Three bosons in a triple well, in one dimension

Three bosons (ħ = m = 1) move in the continuum on the whole line, in the potential v(x) = −6.5 exp(−(x + 2.5)²) − 6 exp(−x²) − 6 exp(−(x − 2.5)²). They have the softened dipolar repulsion w(r) = 2/(r² + 0.5625)^(3/2). E is the lowest level, and E′ the second level.

Bounds, including those on v, orbital energies and Onsager's cost, are rounded outwards (lower ones down, upper ones up). Tabulated gaps come from the printed numbers.

Cutting the line at ±7 with Neumann conditions can only lower E, and v ≥ −0.001 outside. With one, two or three particles out there, their repulsion dropped and the rest bounded as below, the energy is at least −9.489 − 0.001 = −9.490, −4.954 − 2 × 0.001 = −4.956 or −3 × 0.001 = −0.003. So a lower bound for |x| < 7 holds on the whole line, up to −9.490.

Inside the cuts, orbitals 1 to 3 have energies of at least −4.954, −4.615, −4.479. Dropping w gives E ≥ −3 × 4.954 = −14.862.

Onsager: w is positive definite, so the three particles with countercharges 0.7, 0.6 and 0.6 at −2.5, 0 and 2.5 have energy ≥ 0, self-terms included. In place of their repulsion, v gains 0.7w(|x + 2.5|) + 0.6w(|x|) + 0.6w(|x − 2.5|), at a cost of ½(3 + 0.7² + 0.6² + 0.6²)w(0) + 0.78w(2.5) + 0.42w(5) ≤ 10.074. The new levels inside the cuts give E ≥ −3 × 2.627 − 10.074 = −17.955, worse than dropping w.

A preliminary trial state gives E ≤ −13.69. Bazley's inequality w ≥ P[P(w + c)⁻¹P]⁻¹P − c holds for any projection P and shift c > 0. If P keeps the orbital products with energy under the cutoff −13.69 + 3c, all others stay at or above −13.69, and a finite matrix gives the bound. Projected singly, the pairs in the orbitals (1,1,1), even or odd under exchange, would trade means for harmonic means:
pair | number | ⟨w⟩ | 1/⟨1/(w + 0.3)⟩ − 0.3
(1,1) even | 3 | 2.855 | 1.728
First order is about −14.862 + 3 × 2.855 ≈ −6.297. The cutoff −12.79 keeps ten states and gives −13.761. The best trial state's main configurations in the first eight orbitals have these uncertified weights.
orbitals | energy | in that matrix's lowest state | in the best trial state
(1,2,2) | −4.954 − 2 × 4.615 = −14.184 | 0.4087 | 0.4057
(1,3,3) | −4.954 − 2 × 4.479 = −13.912 | 0.3429 | 0.3299
(1,2,3) | −4.954 − 4.615 − 4.479 = −14.048 | 0.1350 | 0.1388
(1,1,3) | −2 × 4.954 − 4.479 = −14.387 | 0.0424 | 0.0442
(1,1,2) | −2 × 4.954 − 4.615 = −14.523 | 0.0302 | 0.0327
(2,2,2) | −3 × 4.615 = −13.845 | 0.0224 | 0.0215
(2,3,3) | −4.615 − 2 × 4.479 = −13.573 | 0.0129 | 0.0125
all others | – | 0.0055 | 0.0147

Rayleigh–Ritz with walls at ±7 gives upper bounds, and gaps are relative to w's effect, 1.17.
c | cutoff | Neumann states | lower | upper | gap | time
0.3 | −12.79 | 10 | −13.77 | −13.65 | 10% | 30 ms
1 | −10.69 | 26 | −13.704 | −13.690 | 1.2% | 30 ms
2 | −7.69 | 87 | −13.69721 | −13.69655 | 0.056% | 40 ms
3 | −4.69 | 211 | −13.696881 | −13.696803 | 0.0067% | 50 ms
7 | 7.31 | 1488 | −13.6968343 | −13.6968260 | 0.00071% | 1.1 s
At the fixed cutoff −4.69, c = 0.15 gives −13.697057, c = 1.5 gives −13.696917, c = 3 gives −13.696881 and c = 3.3 gives only the omitted states' −4.69 − 3 × 3.3 = −14.59. Altogether −13.6968343 ≤ E ≤ −13.6968260. Even without w, the enclosures of the orbital energies would leave a gap of 2.8×10⁻⁶.

The same method encloses the other states.
state | bound without w (inside the cuts) | main orbitals and weight | lower | upper | minus E
second level | −14.523 | (1,1,2), 37% | −11.8491 | −11.8464 | [1.8477260, 1.8504343]
third level | −14.387 | (1,1,3), 40% | −11.5947 | −11.5920 | [2.1021260, 2.1048343]

Other repulsions give:
w | E | E′ − E
0.2/(r² + 0.5625)^(3/2) | [−14.25332, −14.25301] | [0.11876, 0.11933]
0.5/(r² + 0.5625)^(3/2) | [−14.00736, −14.00722] | [0.27212, 0.27836]
1/(r² + 0.5625)^(3/2) | [−13.88512, −13.88507] | [0.86107, 0.87712]
3/(r² + 0.5625)^(3/2) | [−13.52562, −13.52537] | [2.27206, 2.27330]